Weighted cluster bounds for the Kondo lattice model on a chain with triangles, four-rings and three sites per cell at n = 1

Spin-½ electrons move on an infinite one-dimensional lattice with sites A, B and C in each cell. Each site i also has a localized spin ½, labelled i′. Each cell's bonds, with the far end's cell offset in brackets, are of three types:
  α: A–B, A–B(1)
  β: B–C, C–B(1)
  γ: C–C(1)
Coordination numbers are 2 for A, and 4 for B and C.

  H = −Σ_bonds t T_ij + Σ_sites J_K S_i·S_i′,

with T_ij = Σ_σ (c†_iσ c_jσ + h.c.), n_i = n_i↑ + n_i↓ and S_i the spin at i. Here t = 1 and J_K = −8. There is n = 1 electron per site, and e is the ground-state energy per site. How well do clusters of 2 to 5 sites, and stars, bound e from below?

Bounds are rounded outwards (lower ones down, upper ones up), and levels are rounded down unless marked “about”; a tiny safety margin can shift even round values. Unless stated otherwise, gaps and percentages come from the printed numbers.

Single bonds. Sharing each site's terms equally among its bonds writes H as a sum of two-site operators h.
  α, 2 per cell (1 = A, 2 = B): h = −T_12 − 4 S_1·S_1′ − 2 S_2·S_2′. With N = 0 to 4 electrons the lowest levels are 0, −0.75 − 0.25√17 ≥ −1.7808, −2.6806, −0.75 − 0.25√17 ≥ −1.7808 and 0.
  β, 2 per cell (1 = B, 2 = C): h = −T_12 − 2(S_1·S_1′ + S_2·S_2′). The levels are 0, −1.5, 0.5 − 0.5√33 ≥ −2.3723, −1.5 and 0.
  γ, 1 per cell (1 = C, 2 = C): the same h as β.
The minima add, so e ≥ [2 × (−2.6806) + 2 × (−2.3723) − 2.3723]/3 ≥ −4.1594.

Stars. Give each site its own terms and half of each of its bonds. Its neighbours then enter through a single orbital 2, with hopping ½√(Σt²).
  A: Σt² = 2 × 1², so h = −√0.5 T_12 − 8 S_1·S_1′, with lowest levels 0, −1 − 0.5√6 ≥ −2.2248, −2.5920, −1 − 0.5√6 ≥ −2.2248 and 0 for N = 0 to 4.
  B: Σt² = 4 × 1², so h = −T_12 − 8 S_1·S_1′, with lowest levels 0, −1 − √2 ≥ −2.4143, −3.0283, −1 − √2 ≥ −2.4143 and 0 for N = 0 to 4.
  C: Σt² = 4 × 1², so h = −T_12 − 8 S_1·S_1′, with lowest levels 0, −1 − √2 ≥ −2.4143, −3.0283, −1 − √2 ≥ −2.4143 and 0 for N = 0 to 4.
So e ≥ [−2.5920 − 3.0283 − 3.0283]/3 ≥ −2.8829.

Upper bounds come from trial states. Uncorrelated sites, filled at random so as to minimize just the on-site terms, have energy −2. A Fermi sea among frozen local spins (a net spin of 0.12 per site) gives e ≤ −2.5776. Matrix-product states of bond dimension 16, 40 and 100 give e ≤ −2.5659, −2.6150 and −2.6252. A gap is the distance from a lower bound to −2.6252, relative to the energy −2 + 2.6252 = 0.6252 gained over the uncorrelated sites.

Anderson's clusters. Averaging a ground state over the lattice's symmetries keeps its energy and gives equivalent terms equal means. So if a cluster operator h has the same total coefficient, for each type of term, as one cell of H − μ Σ n_i, then 3e − 3μ = ⟨h⟩, which is at least the lowest level λ of h over all sectors of particle number and Sᶻ. Each bound has its own best μ, and a cluster's means refer to a mixture of the lowest states of h with the right density. Several clusters (I, II, …) may share h, and then their λ add. In equal sharing, each of them counts once for every symmetric copy that it has per cell. The table gives the lower bound on e when each total is shared equally, and when the shares are optimized. Sites are named by position, so B1 is site B of cell 1.
row | sites | shape | bonds | largest sector | equal weights | optimized | gap | seconds
(a) | C0 B1 C1; A0 B0 C0 | triangle; path | 2β 1γ; 1α 1β | 56 | −3.4057 | −3.2482 | 99.6% | 0.2
(b) | C0 B1 C1; A0 B0 B1 | triangle; path | 2β 1γ; 2α | 56 | −3.0939 | −3.0763 | 72% | 0.1
(c) | A0 C0 B1 C1 | triangle, one dangling site | 1α 2β 1γ | 346 | −3.1611 | −3.1611 | 86% | <0.1
(d) | A0 B0 C0 B1 C1 | triangle, 4-ring | 2α 3β 1γ | 2252 | −2.9166 | −2.9086 | 45% | 3
(e) | A0 C0 A1 B1 C1 | triangle, two dangling sites | 2α 2β 1γ | 2252 | −2.9459 | −2.9459 | 51% | 0.4
With equal weights (c) loses to some smaller cluster. No row reaches the star bound.

Number the sites as listed, from 1. Row (a) has bonds β 12 23, γ 13 in I and α 12, β 23 in II. Its optimized weights, at μ = 0.94, round to
  h on I = −1.3(T_12 + T_23)/2 − T_13 − 0.04 S_2·S_2′ − 8(S_1·S_1′ + S_3·S_3′)/2 − 0.34 n_2 − 1.01(n_1 + n_3)/2.
  h on II = −2 T_12 − 0.7 T_23 − 8 S_1·S_1′ − 7.96 S_2·S_2′ − 0.94 n_1 − 0.6 n_2 + 0.07 n_3.
With 0, 1, 2, … electrons the lowest levels are about 0.00, −2.84, −4.815, −4.818, −4.823, −4.20, −2.70 on I; 0.00, −4.82, −7.721, −7.747, −7.68, −6.25, −2.94 on II. The proved minima give e ≥ [−4.8234 − 7.7467 + 0.94 × 3]/3 ≥ −3.2501. A separate certificate, not shown, has less rounded coefficients, and its own minima over all particle numbers give −3.2482.

Row (b) has bonds β 12 23, γ 13 in I and α 12 13 in II. In its certificate, at μ = 0.15, h is the sum over rows of the coefficient times the average of the operators.
operators | equal share | mean at equal shares (uncertified) | optimized coefficient, rounded
S_i·S_i′ on B, total −8:
  I: S_2·S_2′ | 1/3 | 0.16 | −5.35
  II: S_2·S_2′, S_3·S_3′ | 2/3 | 0.20 | −2.65
n_i on B, total −0.15:
  I: n_2 | 1/3 | 0.93 | 0
  II: n_2, n_3 | 2/3 | 0.97 | −0.15
The terms that leave no choice add −2(T_12 + T_23)/2 − T_13 − 8(S_1·S_1′ + S_3·S_3′)/2 − 0.15(n_1 + n_3)/2 on I; −2(T_12 + T_13)/2 − 8 S_1·S_1′ − 0.15 n_1 on II.
The levels are about 0.00, −3.17, −5.176, −5.179, −4.44, −2.51, −0.30 on I; 0.00, −2.94, −4.13, −4.500, −4.29, −3.28, −0.60 on II. The proved minima give e ≥ [−5.1789 − 4.5002 + 0.15 × 3]/3 ≥ −3.0764. A separate certificate with less rounded coefficients gives −3.0763. Equal weights let ⟨n_2⟩ in II exceed ⟨n_2⟩ in I by 0.04, and the optimum brings both to about 0.99.

Reweighting (b) gains 0.0176, or 3.8% of its gap at equal weights. By the unrounded bounds of separate runs, reweighting only S_i·S_i′ gives over 99% of that gain and only n_i gives 6%.

The gap 0.4511 of (b) splits among the terms of H by the difference of their uncertified means:
term | coefficient per site | mean in the bound | in the best trial state | part of the gap
T_ij on α bonds | −2/3 | 1.1666 | 0.7510 | 0.2771
T_ij on β bonds | −2/3 | 0.8009 | 0.4652 | 0.2238
T_ij on γ bonds | −1/3 | 0.9013 | 0.7027 | 0.0662
S_i·S_i′ on A | −8/3 | 0.1690 | 0.2090 | −0.1067
S_i·S_i′ on B | −8/3 | 0.1939 | 0.1915 | 0.0064
S_i·S_i′ on C | −8/3 | 0.1862 | 0.1921 | −0.0157

Result: −2.8829 ≤ e ≤ −2.6252, a gap of 41%. The lower bound comes from the stars, as worked above. The best mean-field energy found, −2.5776, is too high by 0.0476 to 0.3053.